Casimir bounds for a Heisenberg magnet on an open ladder of three rungs

Site i has spin sᵢ and spin vector Sᵢ (ħ = 1). Enclose the lowest eigenvalue E₀ of
  (a) H = −S₁·S₂ + 2S₁·S₃ + 2S₂·S₄ − S₃·S₄ + 2S₃·S₅ + 2S₄·S₆ − S₅·S₆, with all spins 1/2
  (b) H = 5S₁·S₂ + 5S₁·S₃ + 5S₂·S₄ + 3S₃·S₄ + 5S₃·S₅ + 5S₄·S₆ + 5S₅·S₆, with all spins 1/2

(a) Giving each term its own lowest eigenvalue, E₀ ≥ −27/4. Larger blocks can do better, and the addition of angular momenta solves some of them.

If the spins of two groups of sites add up to p ≥ q, the scalar product of their spin vectors is at least −q(p + 1). Allowing stars (a site with some of its neighbours), write H as the sum of the left sides in
  −S₁·S₂ ≥ −1/4
  −S₃·S₄ ≥ −1/4
  −S₅·S₆ ≥ −1/4
  2S₃·(S₁ + S₅) ≥ −2·(1/2)·2 = −2
  2S₄·(S₂ + S₆) ≥ −2
So E₀ ≥ −19/4 = −4.75. Allowing bipartite blocks (two groups with every bond between them) gains nothing.

For an upper bound, take the state with
  S₁ + S₅ (spin 1) and S₃ coupled to spin 1/2 up, with scalar product −1 and ⟨S₁ᶻ⟩ = ⟨S₅ᶻ⟩ = 1/3, ⟨S₃ᶻ⟩ = −1/6
  S₂ + S₆ (spin 1) and S₄ coupled to spin 1/2 up, with scalar product −1 and ⟨S₂ᶻ⟩ = ⟨S₆ᶻ⟩ = 1/3, ⟨S₄ᶻ⟩ = −1/6
In a group of sites at its largest spin p, Sᵢ acts as sᵢ/p times the group's spin, and an inner bond gives sᵢsⱼ. The moments follow from a rule: if spins p and q are coupled to total spin S with Sᶻ = S, the first has the mean z component [S(S+1) + p(p+1) − q(q+1)]/(2S + 2). A bond between separate factors of the state gives ⟨Sᵢᶻ⟩⟨Sⱼᶻ⟩. This gives ⟨H⟩ = −(1/3)·(1/3) + 2·(−1/2) + 2·(−1/2) − (−1/6)·(−1/6) + 2·(−1/2) + 2·(−1/2) − (1/3)·(1/3) = −17/4 = −4.25.

Hence −4.75 ≤ E₀ ≤ −4.25, a gap of 12% of the trial energy's depth below the spectrum's mean (at 0). Numerically (uncertified) E₀ ≈ −4.4017, so the lower bound has 70% of the slack.

(b) Term by term, E₀ ≥ −99/4.

Allowing stars, write H as the sum of the left sides in
  3S₁·(S₂ + S₃) ≥ −3·(1/2)·2 = −3
  2S₂·(S₁ + S₄) ≥ −2
  2S₃·(S₁ + S₅) ≥ −2
  3S₄·(S₂ + S₃ + S₆) ≥ −3·(1/2)·(5/2) = −15/4
  3S₅·(S₃ + S₆) ≥ −3
  2S₆·(S₄ + S₅) ≥ −2
The shared terms add up: 3 + 2 = 5 for S₁·S₂, S₁·S₃, S₄·S₆, S₅·S₆; 2 + 3 = 5 for S₂·S₄, S₃·S₅. So E₀ ≥ −63/4 = −15.75. Allowing bipartite blocks gains nothing.

For an upper bound, take 5a + 5b − 2c, where a = (1,2)(3,5)(4,6), b = (1,3)(2,4)(5,6), c = (1,6)(2,5)(3,4) are products of singlets (↑↓ − ↓↑)/√2. Between two of them, Sᵢ·Sⱼ is −3/4 or 3/4 times the overlap if their bonds link i to j in an odd or even number of steps, and otherwise 0. So
  ⟨a|H|a⟩ = (3/4)(−5 − 5 − 5) = −45/4
  ⟨a|b⟩ = 1/4, ⟨a|H|b⟩ = (3/16)(−5 − 5 − 5 − 3 − 5 − 5 − 5) = −99/16
  ⟨a|c⟩ = −1/4, ⟨a|H|c⟩ = (−3/16)(−5 − 5 − 5 − 3 − 5 − 5 − 5) = 99/16
  ⟨b|H|b⟩ = (3/4)(−5 − 5 − 5) = −45/4
  ⟨b|c⟩ = −1/4, ⟨b|H|c⟩ = (−3/16)(−5 − 5 − 5 − 3 − 5 − 5 − 5) = 99/16
  ⟨c|H|c⟩ = (3/4)(−3) = −9/4
and ⟨H⟩ = [25·(−45/4) + 50·(−99/16) − 20·(99/16) + 25·(−45/4) − 20·(99/16) + 4·(−9/4)]/[25 + 50·(1/4) − 20·(−1/4) + 25 − 20·(−1/4) + 4] = −59/4 = −14.75.

Hence −15.75 ≤ E₀ ≤ −14.75, a gap of 6.8% of the trial energy's depth below the spectrum's mean (at 0). Numerically E₀ ≈ −14.8825, so the lower bound has 87% of the slack.